Building the Kantorovich potential of four electrons on 10 sites of a Lieb lattice

A finite lattice model has four electrons, at most one per site. The sites are A (2,0), B (2,1), C (4,1), D (0,2), E (1,2), F (3,2), G (4,2), H (5,2), J (2,3), K (4,3):

      A
      B   C
  D E   F G H
      J   K

The Coulomb pair energy 60/r is rounded to w = 60, 42, 30, 27, 21, 20, 19, 17, 15, 15, 12 at squared distances r² = 1, 2, 4, 5, 8, 9, 10, 13, 16, 17, 25. The mean occupations are ρ = A 0.4, B 0.8, C 0.2, D 0.4, E 0.8, F 0.4, G 0.2, H 0.2, J 0.4, K 0.2. A plan is a mixture of configurations (lists of occupied sites) with these means, and V is the least mean repulsion of any plan. No quantum state with these occupations has less.

The pair energies are
   B  C  D  E  F  G  H  J  K
A 60 27 21 27 27 21 17 20 17
B    30 27 42 42 27 19 30 21
C       15 19 42 60 42 21 30
D          60 20 15 12 27 15
E             30 20 15 42 19
F                60 30 42 42
G                   60 27 60
H                      19 42
J                         30

Given any potential u on the sites, call a configuration's repulsion minus its sum of u its net energy. If c is the lowest of the 210 net energies, averaging gives V ≥ c + Σ u_i ρ_i. Start from the Fermi–Amaldi potential, 3/4 of Σ_{j≠i} w_ij ρ_j, rounded: u = A 85, B 87, C 81, D 81, E 84, F 96, G 92, H 65, J 84, K 75. The lowest is ADGJ, with c = 131 − 85 − 81 − 92 − 84 = −211, so V ≥ −211 + 337.8 = 126.8.

If every lowest configuration has at most k electrons in a set S, but ρ(S) > k, raising u on S by δ gains δ(ρ(S) − k), until a fuller configuration ties. Each step scans many sets for an S with a large gain. It lists the configurations that are lowest, then one that ties with them soonest and its present net energy.
1. S = BE has ρ = 1.6 but gets none from ADGJ. BDGJ has 1 there, at 153 − 87 − 81 − 92 − 84 = −191, so δ = 20. Now u = (85, 107, 81, 81, 104, 96, 92, 65, 84, 75), c = −211, V ≥ 158.8.
2. S = ABDEF has ρ = 2.8 but gets 2 from ADGJ, BDGJ. AEFH has 3 there, at 146 − 85 − 104 − 96 − 65 = −204, so δ = 7. Now u = (92, 114, 81, 88, 111, 103, 92, 65, 84, 75), c = −225, V ≥ 164.4.
3. S = BEFJ has ρ = 2.4 but gets at most 2 from ADGJ, AEFH, BDGJ. BEFH has 3 there, at 178 − 114 − 111 − 103 − 65 = −215, so δ = 10. Now u = (92, 124, 81, 88, 121, 113, 92, 65, 94, 75), c = −245, V ≥ 168.4.
4. S = ABDE has ρ = 2.4 but gets 2 from AEFH, BDGJ, BEFH. BDEG has 3 there, at 191 − 124 − 88 − 121 − 92 = −234, so δ = 11. Now u = (103, 135, 81, 99, 132, 113, 92, 65, 94, 75), c = −267, V ≥ 172.8.
5. S = ABCDEFJK has ρ = 3.6 but gets 3 from AEFH, BDEG, BDGJ, BEFH. ADEF has 4 there, at 185 − 103 − 99 − 132 − 113 = −262, so δ = 5. Now u = (108, 140, 86, 104, 137, 118, 92, 65, 99, 80), c = −282, V ≥ 175.8.
6. S = ABEJ has ρ = 2.4 but gets 2 from ADEF, AEFH, BCEK, BDEG, BDGJ, BEFH. ABEG has 3 there, at 197 − 108 − 140 − 137 − 92 = −280, so δ = 2. Now u = (110, 142, 86, 104, 139, 118, 92, 65, 101, 80), c = −286, V ≥ 176.6.
7. S = ABCFJ has ρ = 2.2 but gets at most 2 from ABEG, ADEF, AEFH, BCEK, BDEG, BDGJ, BEFH, BEGJ. BCEJ has 3 there, at 184 − 142 − 86 − 139 − 101 = −284, so δ = 2. Now u = (112, 144, 88, 104, 139, 120, 92, 65, 103, 80), c = −290, V ≥ 177.
8. S = ABFJK has ρ = 2.2 but gets 2 from ABEG, ADEF, AEFH, BCEJ, BCEK, BDGJ, BEFH, BEGJ. ABEK has 3 there, at 186 − 112 − 144 − 139 − 80 = −289, so δ = 1. Now u = (113, 145, 88, 104, 139, 121, 92, 65, 104, 81), c = −292, V ≥ 177.2.

The lowest configurations can now be mixed into ρ, and such a plan attains the bound:
probability | configuration | repulsion | sum of u
0.2 | ABEK | 60 + 27 + 17 + 42 + 21 + 19 = 186 | 478
0.2 | ADEF | 21 + 27 + 27 + 60 + 20 + 30 = 185 | 477
0.2 | BCEJ | 30 + 42 + 30 + 19 + 21 + 42 = 184 | 476
0.2 | BDGJ | 27 + 27 + 30 + 15 + 27 + 27 = 153 | 445
0.2 | BEFH | 42 + 42 + 19 + 30 + 15 + 30 = 178 | 470
Hence V = 0.2·186 + 0.2·185 + 0.2·184 + 0.2·153 + 0.2·178 = 177.2, which is 48.32 below the mean field, Σ_{i<j} w_ij ρ_i ρ_j = 225.52. Relative to that 48.32, the gap was 104% initially, 26% after step 2, 9.1% after step 4, 1.2% after step 6 and 0.41% after step 7.

A state with this density exceeds V by its mean net energy above c. The next configurations are AEGJ (1 above), BCDJ (1 above), ABEF (2 above), BEFK (2 above), ACEF (3 above) and AEFJ (3 above), which ties with one other. So any state with this density, quantum or classical, whose repulsion is at most 177.3 has at least 90% of its probability on the ten lowest ones.